Pairing of 16 active electrons in shells of a spherical metal cluster: quasi-spin bounds

Above seven frozen levels, the model keeps three levels (2d, 1h, 3s) at ε = 0, 0.5, 0.6 (in model units), with room for Ω = 5, 11, 1 time-reversed pairs. All 16 electrons are paired (seniority 0). With p_j pairs in level j, and S₊ = Σ S_j₊ creating a pair in any state,
H = p₂ + 1.2 p₃ − G S₊S₋, G = 0.04.
Bound the lowest energy E in this sector.

Bounds are rounded outwards (lower ones down, upper ones up), and the terms that go into them to the safe side. Gaps come from the printed numbers, unless stated otherwise.

The levels are quasi-spins 5/2, 11/2, 1/2, with S_j₊S_j₋ = p_j(Ω_j − p_j + 1). The Fermi sea p = (5, 3, 0) gives E ≤ 3 − 0.04·(5·1 + 3·9) = 1.72. The total quasi-spin is ≤ 17/2, so its Casimir gives S₊S₋ ≤ 8·10 = 80 and E ≥ 3 − 0.04·80 = −0.2. The state φ that attains 80 fills each level to 8/17, and has energy (8/17)·12.2 − 3.2 ≤ 2.542.

Pair vibrations (RPA). Close the lowest level, with five pairs and energy 0. Let b = S_j₋/√Ω_j above and S_j₊/√Ω_j below. Then b†b is at most the number of excitations and [b, b†] ≤ 1, so Bogoliubov's sum of squares for true bosons, if stable, still bounds H from below. Give the bosons the coupling 0.025, and bound the other 0.015 of G by the Casimir. The modes solve
5/z + 11/(1 − z) + 1/(1.2 − z) = 1/0.025.
At z = 0.6379 the left side is at most 7.839 + 30.379 + 1.780 < 1/0.025, so this chemical potential is stable, and the root below that is ≤ 0.1977. Its shift from the closed level gives the zero-point energy, and the three extra pairs count at the chemical potential, so E ≥ 0 + 3·0.6379 − (0.1977 − 0) − 0.015·80 ≥ 0.516.

Cauchy–Schwarz. Here the hole ordering S₊S₋ = S₋S₊ − 1 does better. With weights w = 0.24, 0.65, 0.11 of sum 1, S₋S₊ ≤ Σ S_j₋S_j₊/w_j, so H ≥ Σ f_j(p_j) + 0.04 with convex f_j:
f₁ = −(0.04/0.24)(p + 1)(5 − p), increments −0.500, −0.167, 0.167, 0.500, 0.833
f₂ = p − (0.04/0.65)(p + 1)(11 − p), increments 0.446, 0.569, 0.692, 0.815, …, 1.677
f₃ = 1.2 p − (0.04/0.11)(p + 1)(1 − p), increments 1.564
The 8 smallest increments end at 0.815 (next: 0.833) and give p = (4, 4, 0), so E ≥ −0.8334 + 1.8461 − 0.3637 + 0.04 ≥ 0.689.

Barta. No off-diagonal element of H is positive, so E is at least the least local energy Hψ/ψ of any ψ > 0. With the amplitude Π x_j^p_j on each placement of the 8 pairs, Hψ/ψ = Σ 2ε_j p_j − G[8 + (Σ p_j/x_j)(Σ (Ω_j − p_j) x_j)]. For x = 1, 0.31, 0.22, the five lowest of the 12 fillings p and the highest are
(5, 2, 1): 3.2 − 0.04·(8 + 15.9971·2.79) ≥ 1.094
(5, 3, 0): 3 − 0.04·(8 + 14.6775·2.7) ≥ 1.094
(0, 7, 1): 8.2 − 0.04·(8 + 27.1261·6.24) ≥ 1.109
(0, 8, 0): 8 − 0.04·(8 + 25.8065·6.15) ≥ 1.331
(4, 3, 1): 4.2 − 0.04·(8 + 18.2229·3.48) ≥ 1.343
(2, 6, 0): 6 − 0.04·(8 + 21.3549·4.77) ≥ 1.605
So E ≥ 1.094.

Two-level pieces. Write H as a sum of two pieces, each with one step of the spectrum and a share of G, so that E is at least the sum of their minima. With q pairs above level k, a piece is tridiagonal in q, for two quasi-spins that Perron–Frobenius makes maximal.
k | piece | quasi-spins | q | lowest ≥
1 | 1 q − 0.03996 S₊S₋ | 5/2, 6 | 3 to 8 | 1.2031
2 | 0.2 q − 0.00004 S₊S₋ | 8, 1/2 | 0 to 1 | −0.0029
Piece 1 has diagonal (1.6014, 2.24176, 3.04196, 4.002, 5.12188, 6.4016) and off-diagonal −0.03996·(√180, √320, √378, √336, √200). Shifted by −1.2031, its pivots are 0.398, 0.317, 0.227, 0.141, 0.119, 2.5 > 0.
Piece 2 has diagonal (−0.00288, 0.19716) and off-diagonal −0.00004·(√72). Shifted by 0.0029, its pivots are 2.00×10⁻⁵, 0.19 > 0.
Summing both, E ≥ 1.2002.

The projected BCS state (S₁₊ + 0.23 S₂₊ + 0.17 S₃₊)⁸|0⟩/8! has a squared norm of about 0.0481, the t⁸ coefficient of (1 + t)⁵ (1 + 0.0529 t)¹¹ (1 + 0.0289 t). It has ⟨p⟩ ≈ 4.54, 3.28, 0.182 and, from unrounded values, Σ 2ε_j⟨p_j⟩ ≤ 3.49874 and ⟨S₊S₋⟩ ≥ 56.25536, so E ≤ 3.49874 − 0.04·56.25536 ≤ 1.2486. Barta's least and greatest local energies Hψ/ψ for a converged ψ > 0 (12 components, 10 ms) give 1.2471 ≤ E ≤ 1.2472, with ⟨p⟩ ≈ 4.54, 3.28, 0.182. That upper bound is a gain of 0.4728 on the sea, of which this projected state misses 0.30%.

The column G = 0.04 gives the gap from each lower bound above to 1.2472, as a share of that gain. The other two use their own gains, and retuned, unrounded bounds.
method | G = 0.01 | G = 0.04 | G = 0.16 | time
Casimir | 1565% | 306% | 45% | <1 ms
bosons | 244% | 155% | 31% | 30 ms
Cauchy–Schwarz | 377% | 118% | 43% | 20 ms
Barta | 76% | 32% | 2.2% | 10 ms
two-level pieces | 73% | 9.9% | 0.98% | 7 ms